H₆⁵⁺ as a stretched octahedron: a two-sided bound from Temple's inequality, with the next level bounded by Sturmians

An electron moves around these fixed nuclei, with positions (x, y, z) in bohr:
  1: charge 1 at (0.71, 0, 0)
  2: charge 1 at (0, 0.71, 0)
  3: charge 1 at (−0.71, 0, 0)
  4: charge 1 at (0, −0.71, 0)
  5: charge 1 at (0, 0, 1.1)
  6: charge 1 at (0, 0, −1.1)
E is the ground-state energy. In atomic units, without the constant repulsion between the nuclei, H = −∇²/2 + V, where V is the sum over the nuclei of −(charge)/(distance from the nucleus). Write Δ for ∇².
A variational calculation with many Gaussians gives E ≈ −5.098 (computed). It guides the search, but the proof does not rely on it. The task is to bound E from both sides, without a basis set. Proved bounds are rounded outwards at each step, and the window comes from the printed bounds.

Let E₁ be the next level among states that are even in x, y and z, as the lowest one is. On these states (H − E)(H − E₁) ≥ 0, as no level lies between. For a trial state with mean ⟨H⟩ < E₁ and variance σ² = ⟨H²⟩ − ⟨H⟩², that gives
  ⟨H⟩ − σ²/(E₁ − ⟨H⟩) ≤ E ≤ ⟨H⟩ (Temple's inequality).
E₁ may be replaced by a proved lower bound that is still above ⟨H⟩, but not by a variational estimate, which is too high. So first bound E₁ from below.

Let T = (k² − ∇²)/2. By the Birman–Schwinger principle, H has as many levels below −k²/2 as −kT⁻¹V has eigenvalues above k. For one nucleus of charge Z, that operator's eigenvalues are Z/n, and its eigenfunctions are the Sturmians of shell n, which are hydrogen-like orbitals that all have the exponent k. Keep the shells n ≤ N on each nucleus, and raise its other eigenvalues to Z/(N + 1). In the inner product ⟨f|T|g⟩, that gives
  −kT⁻¹V ≤ C + F,
where the number C is the sum of Z/(N + 1) over the nuclei, and F is the sum of Z(1/n − 1/(N + 1)) times the projection on each shell that is kept. F has finite rank, so its eigenvalues are those of a small matrix of the Sturmians' overlaps. These are polynomials times exponentials, such as (1 + kR) exp(−kR) for two 1s Sturmians a distance R apart. If C plus F's second largest eigenvalue on these states is at most k, then E₁ ≥ −k²/2. Each step tries one more shell on each group of nuclei, up to N = 3, and keeps the best if it gains enough. Here are the smallest such k, rounded up, as shells are added, where N is listed for the groups of nuclei {1, 2, 3, 4} and {5, 6}:
  N | size of the matrix | C | k | F's two largest eigenvalues | −k²/2, rounded down
  1, 1 | 3 | 3.000 | 3.47 | 0.695, 0.466 | −6.1
  2, 1 | 7 | 2.333 | 2.85 | 1.300, 0.514 | −4.1 (kept)
  1, 2 | 5 | 2.667 | 3.26 | 0.842, 0.590 | −5.4
  3, 1 | 15 | 2.000 | 2.62 | 1.733, 0.612 | −3.5
  2, 2 | 9 | 2.000 | 2.59 | 1.611, 0.589 | −3.4 (kept)
  3, 2 | 17 | 1.667 | 2.38 | 2.077, 0.713 | −2.9 (kept)
  2, 3 | 13 | 1.833 | 2.49 | 1.828, 0.656 | −3.2
  3, 3 | 21 | 1.500 | 2.29 | 2.298, 0.783 | −2.7 (kept)
At k = 2.29, the condition was verified in interval arithmetic, which proves E₁ ≥ −2.7.

Terms that are alike share a coefficient, and are written as sums:
  Σ is over all the nuclei
  Σ_A is over nuclei 1, 2, 3 and 4
  Σ_B is over nuclei 5 and 6
  Σ_K is over the pairs (1, 2), (1, 4), (2, 3) and (3, 4), 1.0 apart
  Σ_L is over the pairs (1, 5), (1, 6), (2, 5), (2, 6), (3, 5), (3, 6), (4, 5) and (4, 6), 1.3 apart
  Σ_M is over the pairs (1, 3) and (2, 4), 1.4 apart
  Σ_T is over the triples (1, 2, 3), (1, 4, 3), (2, 1, 4) and (2, 3, 4)
  Σ_U is over the triples (1, 2, 5), (1, 2, 6), (1, 4, 5), (1, 4, 6), (2, 3, 5), (2, 3, 6), (3, 4, 5) and (3, 4, 6)
Inside a sum, a, b and d are the electron's distances from the first, second and third nucleus. So |∇a| = 1 and Δa = 2/a, and c = ∇a·∇b is the cosine of the angle between the directions to the two nuclei. Also r² = x² + y² + z².

Now take ψ = P, with P a combination of Slater-like functions, so that Hψ = VP − ΔP/2. The variance is the mean square of Hψ/ψ − ⟨H⟩, the deviation of the local energy. The tables of regions show where that is large, but do not steer the search. Each round scans a fixed list of functions, with exponents and constants sized from the variational calculation, skipping any that are nearly combinations of those in use. Of the candidates that do not raise ⟨H⟩ too far, it keeps the one that gives the least σ². The others shown are sampled afterwards, favouring a low σ² or ⟨H⟩ but leaving out near-ties with the one kept. These rounds are only computed, and the last state is then treated rigorously.

Using the computed E, draw an exponent at random near 0.9√(−2E), and round it. Start with equal orbitals on all the nuclei, P = Σ(exp(−2.9a)).
Then ⟨H⟩ ≈ −4.62 and σ² ≈ 13. Temple's correction is about 13/1.9 ≈ 6.8.

Round 1. The variance comes from these regions:
  region | probability | share of σ² | mean deviation there
  within 0.3 of nucleus 1, 2, 3 or 4 | 14% | 53% | 4
  within 0.3 of nucleus 5 or 6 | 5% | 34% | 6
  in between | 77% | 13% | −1.0
  over 1 from every nucleus | 4% | under 0.5% | −0.8
Some of the candidates have these Laplacians:
  f = Σ_K((a + b) exp(−1.45a − 1.45b)), Δf = Σ_K((2/a − 2.9(a + b)/a + 2/b − 2.9(a + b)/b − 5.8(1 + c) + 4.205(1 + c)(a + b)) exp(−1.45a − 1.45b)).
  f = Σ_A(exp(−10a)), Δf = Σ_A((100 − 20/a) exp(−10a)).
  f = exp(−4√(2 + r²)), Δf = (16r²/(2 + r²) + 4r²/((2 + r²)√(2 + r²)) − 12/√(2 + r²)) exp(−4√(2 + r²)).
  f = Σ_A(exp(−2.9a)/(2 + a)), Δf = Σ_A((−5.8/(a(2 + a)) + 8.41/(2 + a) − 2/(a(2 + a)²) + 5.8/(2 + a)² + 2/(2 + a)³) exp(−2.9a)).
  f = Σ_A(a² exp(−4a)), Δf = Σ_A((6 − 24a + 16a²) exp(−4a)).
With the coefficients that minimize σ² for each of the 90 candidates, the results include:
  function | its coefficient | ⟨H⟩ | σ²
  Σ_K((a + b) exp(−1.45a − 1.45b)) | 4.4 | −5.015 | 0.343
  Σ_A(exp(−10a)) | −0.27 | −4.689 | 7.87
  exp(−4√(2 + r²)) | 900 | −5.070 | 0.264
  Σ_A(exp(−2.9a)/(2 + a)) | −0.87 | −4.514 | 11.5
  Σ_A(a² exp(−4a)) | 8.7 | −4.963 | 1.46
  Σ_U(exp(−0.97a − 0.97b − 0.97d)) | 15 | −5.084 | 0.0854
Keep Σ_U(exp(−0.97a − 0.97b − 0.97d)). Rounded, P = Σ(exp(−2.9a)) + 15 Σ_U(exp(−0.97a − 0.97b − 0.97d)).
Then ⟨H⟩ ≈ −5.084 and σ² ≈ 0.085. Temple's correction is about 0.085/2.4 ≈ 0.035.

Round 2. The variance comes from these regions:
  region | probability | share of σ² | mean deviation there
  within 0.3 of nucleus 1, 2, 3 or 4 | 9% | 10% | −0.23
  within 0.3 of nucleus 5 or 6 | 2% | 27% | 0.8
  in between | 85% | 62% | 0.01
  over 1 from every nucleus | 4% | 1% | −0.14
Some of the candidates have these Laplacians:
  f = Σ_M(exp(−2a − 2b)), Δf = Σ_M((−4/a − 4/b + 8 + 8c) exp(−2a − 2b)).
  f = Σ_L(exp(−2a − 2b)), Δf = Σ_L((−4/a − 4/b + 8 + 8c) exp(−2a − 2b)).
  f = Σ_K((a − b) exp(−2.9a) + (b − a) exp(−2.9b)), Δf = Σ_K((2/a − 5.8(a − b)/a − 2/b + 5.8(c − 1) + 8.41(a − b)) exp(−2.9a) + (−2/a + 2/b − 5.8(b − a)/b + 5.8(c − 1) + 8.41(b − a)) exp(−2.9b)).
  f = Σ_A(a exp(−2.9a)), Δf = Σ_A((2/a − 11.6 + 8.41a) exp(−2.9a)).
With the coefficients that minimize σ² for each of the 89 candidates, the results include:
  function | its coefficient | ⟨H⟩ | σ²
  Σ_M(exp(−2a − 2b)) | 7.3 | −5.0841 | 0.0773
  Σ_L(exp(−2a − 2b)) | −4.5 | −5.0961 | 0.00975
  Σ_T((a + b + d) exp(−0.97a − 0.97b − 0.97d)) | 2.1 | −5.0925 | 0.0332
  Σ_K((a − b) exp(−2.9a) + (b − a) exp(−2.9b)) | −0.54 | −5.0861 | 0.0723
  Σ_A(a exp(−2.9a)) | 0.72 | −5.0867 | 0.0794
Keep Σ_L(exp(−2a − 2b)). Rounded, P = Σ(exp(−2.9a)) + 9.3 Σ_U(exp(−0.97a − 0.97b − 0.97d)) − 4.5 Σ_L(exp(−2a − 2b)).
Then ⟨H⟩ ≈ −5.0962 and σ² ≈ 0.0098. Temple's correction is about 0.0098/2.4 ≈ 0.0041.

Round 3. The variance comes from these regions:
  region | probability | share of σ² | mean deviation there
  within 0.3 of nucleus 1, 2, 3 or 4 | 9% | 18% | −0.07
  within 0.3 of nucleus 5 or 6 | 2% | 14% | −0.04
  in between | 84% | 64% | 0.01
  over 1 from every nucleus | 5% | 4% | 0.05
Some of the candidates have these Laplacians:
  f = Σ_B(a² exp(−4a)), Δf = Σ_B((6 − 24a + 16a²) exp(−4a)).
  f = exp(−2.9√(2 + r²)), Δf = (8.41r²/(2 + r²) + 2.9r²/((2 + r²)√(2 + r²)) − 8.7/√(2 + r²)) exp(−2.9√(2 + r²)).
  f = Σ_L(exp(−2.9a)/(2 + b)), Δf = Σ_L((−5.8/(a(2 + b)) + 8.41/(2 + b) − 2/(b(2 + b)²) + 5.8c/(2 + b)² + 2/(2 + b)³) exp(−2.9a)).
  f = z² exp(−4√(2 + r²)), Δf = (2 + 16r²z²/(2 + r²) + 4r²z²/((2 + r²)√(2 + r²)) − 28z²/√(2 + r²)) exp(−4√(2 + r²)).
With the coefficients that minimize σ² for each of the 88 candidates, the results include:
  function | its coefficient | ⟨H⟩ | σ²
  Σ_B(a² exp(−4a)) | −1.2 | −5.0968 | 0.00829
  exp(−2.9√(2 + r²)) | 7.2 | −5.0961 | 0.00965
  Σ_L(exp(−2.9a)/(2 + b)) | 0.096 | −5.0963 | 0.00958
  z² exp(−4√(2 + r²)) | −110 | −5.0969 | 0.00740
Keep z² exp(−4√(2 + r²)). Rounded, P = Σ(exp(−2.9a)) + 10 Σ_U(exp(−0.97a − 0.97b − 0.97d)) − 4.4 Σ_L(exp(−2a − 2b)) − 100z² exp(−4√(2 + r²)).
Then ⟨H⟩ ≈ −5.0968 and σ² ≈ 0.0076. Temple's correction is about 0.0076/2.4 ≈ 0.0032.

Round 4. The variance comes from these regions:
  region | probability | share of σ² | mean deviation there
  within 0.3 of nucleus 1, 2, 3 or 4 | 10% | 21% | −0.07
  within 0.3 of nucleus 5 or 6 | 2% | 14% | 0.01
  in between | 84% | 64% | 0.01
  over 1 from every nucleus | 4% | 1% | 0.005
Some of the candidates have these Laplacians:
  f = Σ_K(b² exp(−2.9a) + a² exp(−2.9b)), Δf = Σ_K((6 − 5.8b²/a + 8.41b² − 11.6bc) exp(−2.9a) + (6 − 5.8a²/b + 8.41a² − 11.6ac) exp(−2.9b)).
  f = Σ_B(exp(−10a)), Δf = Σ_B((100 − 20/a) exp(−10a)).
  f = Σ_L(b² exp(−2.9a)), Δf = Σ_L((6 − 5.8b²/a + 8.41b² − 11.6bc) exp(−2.9a)).
  f = Σ_L((b − a) exp(−2.9b)), Δf = Σ_L((−2/a + 2/b − 5.8(b − a)/b + 5.8(c − 1) + 8.41(b − a)) exp(−2.9b)).
With the coefficients that minimize σ² for each of the 86 candidates, the results include:
  function | its coefficient | ⟨H⟩ | σ²
  Σ_K(b² exp(−2.9a) + a² exp(−2.9b)) | 0.13 | −5.09738 | 0.00393
  Σ_B(exp(−10a)) | −0.036 | −5.09696 | 0.00686
  Σ_L(b² exp(−2.9a)) | 0.083 | −5.09733 | 0.00462
  Σ_L((b − a) exp(−2.9b)) | 0.020 | −5.09702 | 0.00642
Keep Σ_K(b² exp(−2.9a) + a² exp(−2.9b)). Rounded, P = Σ(exp(−2.9a)) + 12 Σ_U(exp(−0.97a − 0.97b − 0.97d)) − 4.6 Σ_L(exp(−2a − 2b)) − 200z² exp(−4√(2 + r²)) + 0.13 Σ_K(b² exp(−2.9a) + a² exp(−2.9b)).
Then ⟨H⟩ ≈ −5.0974 and σ² ≈ 0.0040. Temple's correction is about 0.0040/2.4 ≈ 0.0017.

Round 5. The variance comes from these regions:
  region | probability | share of σ² | mean deviation there
  within 0.3 of nucleus 1, 2, 3 or 4 | 10% | 33% | −0.04
  within 0.3 of nucleus 5 or 6 | 1% | 7% | −0.07
  in between | 84% | 51% | 0.003
  over 1 from every nucleus | 5% | 9% | 0.06
Some of the candidates have these Laplacians:
  f = Σ_K(ab exp(−5a − 5b)), Δf = Σ_K((2a/b + 2b/a − 10a(2 + c) − 10b(2 + c) + 2c + 50ab(1 + c)) exp(−5a − 5b)).
  f = Σ_M((a² − b²) exp(−10a) + (b² − a²) exp(−10b)), Δf = Σ_M((−60a + 20b²/a + 100a² − 100b² + 40bc) exp(−10a) + (20a²/b − 60b − 100a² + 40ac + 100b²) exp(−10b)).
  f = Σ_A(a exp(−10a)), Δf = Σ_A((2/a − 40 + 100a) exp(−10a)).
  f = Σ_L(exp(−5a − 5b)), Δf = Σ_L((−10/a − 10/b + 50 + 50c) exp(−5a − 5b)).
  f = Σ_L(ab exp(−2a − 2b)), Δf = Σ_L((2a/b + 2b/a − 8a − 8b + 2c + 8ab − 4ac − 4bc + 8abc) exp(−2a − 2b)).
  f = Σ_A(a exp(−4a)), Δf = Σ_A((2/a − 16 + 16a) exp(−4a)).
With the coefficients that minimize σ² for each of the 85 candidates, the results include:
  function | its coefficient | ⟨H⟩ | σ²
  Σ_K(ab exp(−5a − 5b)) | 20 | −5.09739 | 0.00342
  Σ_M((a² − b²) exp(−10a) + (b² − a²) exp(−10b)) | 0.028 | −5.09740 | 0.00256
  Σ_A(a exp(−10a)) | 0.38 | −5.09741 | 0.00311
  Σ_L(exp(−5a − 5b)) | −9.3 | −5.09740 | 0.00372
  Σ_L(ab exp(−2a − 2b)) | 1.8 | −5.09745 | 0.00320
  Σ_A(a exp(−4a)) | 0.41 | −5.09744 | 0.00241
Keep Σ_A(a exp(−4a)). Rounded, P = Σ(exp(−2.9a)) + 11 Σ_U(exp(−0.97a − 0.97b − 0.97d)) − 4.3 Σ_L(exp(−2a − 2b)) − 160z² exp(−4√(2 + r²)) + 0.13 Σ_K(b² exp(−2.9a) + a² exp(−2.9b)) + 0.4 Σ_A(a exp(−4a)).
Then ⟨H⟩ ≈ −5.0974 and σ² ≈ 0.0025. Temple's correction is about 0.0025/2.4 ≈ 0.0010.
One more round still finds a gain, but only five rounds were planned, so stop here.

For the last state kept, integration with interval arithmetic on boxes, with separate bounds at the nuclei and far away, gives −5.09752 ≤ ⟨H⟩ ≤ −5.09734 and σ² ≤ 0.00247. Temple's correction is at most 0.00247/2.39 ≤ 0.00104, which proves −5.09856 ≤ E ≤ −5.09734, a window of 0.0012.